Ground-state bootstrap of coupled anharmonic modes

On the whole of ℝ², with ħ = 1, H = ½(p_x² + p_y²) + V and
  V = −0.5x² + x⁴ − y² + y⁴ − 0.1xy + 0.1y.
Bound the ground energy E₀ on both sides.

Bounds, including derived ones, are rounded outwards (lower ones down, upper ones up). Widths, growth factors and percentages come from the printed numbers, and keep two significant digits.

The partial derivatives of V are
  V_x = 4x³ − x − 0.1y
  V_y = 4y³ − 0.1x − 2y + 0.1
Stationarity, ⟨[H, O]⟩ = 0, gives
  O = xp_x: ⟨p_x²⟩ = 4⟨x⁴⟩ − ⟨x²⟩ − 0.1⟨xy⟩
  O = yp_y: ⟨p_y²⟩ = 4⟨y⁴⟩ − 0.1⟨xy⟩ − 2⟨y²⟩ + 0.1⟨y⟩
  O = p_x: 4⟨x³⟩ − ⟨x⟩ − 0.1⟨y⟩ = 0
  O = p_y: 4⟨y³⟩ − 0.1⟨x⟩ − 2⟨y⟩ + 0.1 = 0
So E₀ = ⟨ε⟩, with ε = 3x⁴ + 3y⁴ − x² − 0.2xy − 2y² + 0.15y.

Every state has ⟨O†O⟩ ≥ 0, and the ground state also has ⟨O†[H, O]⟩ ≥ 0, as O cannot lower its energy. For O = ∂_x + W, with a polynomial W, these are ⟨P⟩ ≥ 0 and ⟨N⟩ ≥ 0, where
  P = xV_x + W² − W_x, N = ½V_xx − 2WV_x + 0.5|∇W|², and likewise in the other variables.

From below:
  O = ∂_x + x − 0.1y: P₁ = 4x⁴ − 0.3xy + 0.01y² − 1
  O = ∂_y + 0.1 − 0.1x + 0.8y − 0.1y²: P₂ = 4.01y⁴ + 0.02xy² − 0.16y³ + 0.01x² − 0.26xy − 1.38y² − 0.02x + 0.46y − 0.79
  ε − 0.5P₁ − 0.5P₂ = x⁴ + 0.995y⁴ − 0.01xy² + 0.08y³ − 1.005x² + 0.08xy − 1.315y² + 0.01x − 0.08y + 0.895
This equals 0.11 + vᵀGv, where the positive pivots of G's Gaussian elimination show that it is a sum of squares:
  v = (y², x², y, x, 1), G = [0.995, 0, 0.04, −0.005, −0.68; 0, 1, 0, 0, −0.53; 0.04, 0, 0.045, 0.04, −0.04; −0.005, 0, 0.04, 0.055, 0.005; −0.68, −0.53, −0.04, 0.005, 0.785], pivots ≈ 1.0, 1.0, 0.043, 0.018, 0.026
Hence E₀ ≥ 0.11.

From above:
  O = ∂_x + 2.8x: N₃ = −22.4x⁴ + 11.6x² + 0.56xy + 3.42
  O = ∂_y + 2.9y: N₄ = −23.2y⁴ + 0.58xy + 17.6y² − 0.58y + 3.205
  −ε − 0.16N₃ − 0.14N₄ − 0.01V_x + 0.03V_y = 0.584x⁴ + 0.248y⁴ − 0.04x³ + 0.12y³ − 0.856x² + 0.0292xy − 0.464y² + 0.007x − 0.1278y − 0.9929
This equals −1.6 + vᵀGv:
  v = (y², x², y, x, 1), G = [0.248, 0, 0.06, 0, −0.25; 0, 0.584, 0, −0.02, −0.44; 0.06, 0, 0.036, 0.0146, −0.0639; 0, −0.02, 0.0146, 0.024, 0.0035; −0.25, −0.44, −0.0639, 0.0035, 0.6071], pivots ≈ 0.25, 0.58, 0.021, 0.013, 0.017
Hence E₀ ≤ 1.6.

Give weight 1 to x and y and weight 2 to each momentum. Both conditions, for all O up to a total weight, and stationarity, for products of two such O, form a semidefinite program in the moments. Its least and greatest ⟨H⟩ bound E₀, and its duals are checked exactly. The width between the bounds is relative to the zero-point energy, E₀ − min V ≈ 1.27.

constraints | free moments | lower | upper | width | seconds
⟨V⟩ with position moments only | 14 | −0.4226 | none | — | 0.01
weight 2, without ⟨O†[H, O]⟩ ≥ 0 | 11 | 0.21 | none | — | 0.02
weight 2 (8 operators) | 17 | 0.21 | 1.53 | 1.0 | 0.02
weight 3 (16 operators) | 35 | 0.837 | 0.98 | 0.11 | 0.09
weight 4 (30 operators) | 52 | 0.849231 | 0.8535 | 0.0034 | 0.4
weight 5 (50 operators) | 85 | 0.84930420 | 0.849319 | 1.2×10⁻⁵ | 2
weight 6 (80 operators) | 115 | 0.84930451 | 0.84930466 | 1.2×10⁻⁷ | 10

Trial states give E₀ ≤ 0.84976 (Hartree product) and E₀ ≤ 0.84930452 (44 oscillator states a variable). The bootstrap's upper bound passes the first at weight 5.

With constraints left out at weight 4, each bound's distance from the opposite end of the best interval, [0.84930451, 0.84930452], grows by the factor in brackets:

restriction | lower | upper
momenta appear in no product | 0.829 (×280) | 1.53 (×160)
⟨O†O⟩ only without momenta | 0.34 (×6900) | 1.12 (×65)
⟨O†[H, O]⟩ ≥ 0 only to weight 3, stationarity kept | 0.837 (×170) | 0.98 (×31)
⟨O†O⟩ only to weight 3 | 0.837 (×170) | 0.917 (×16)
no O of weight 4 acts on y | 0.8413 (×110) | 0.932 (×20)

The same constraints bound other means. The further columns are uncertified.

mean of | certified at weight 4 | a loose optimum at weight 2, without ⟨O†[H, O]⟩ ≥ 0 | Hartree product state
x | [−0.0036, −0.0017] | −0.00034 | −0.0026
y | [−0.0630, −0.0576] | −0.017 | −0.060
x² | [0.3257, 0.3279] | 0.50 | 0.33
y² | [0.3802, 0.3858] | 0.65 | 0.39
xy | [0.0079, 0.0099] | 0.037 | 0.00015
x⁴ | [0.28068, 0.28121] | 0.25 | 0.28
p_x² | [0.7956, 0.7967] | 0.50 | 0.80

The covariance of x and y is in [0.0076, 0.0099], so they are correlated. A Gaussian with variances 0.31 and 0.34, centred at (0, −0.05), gives E₀ ≤ 0.9086, above the best upper bound by 4.7% of the zero-point energy. The harmonic approximation min V + ½Σω, with min V ≈ −0.423 and ω ≈ 1.55, 2.15, gives 1.427, which is provably too high.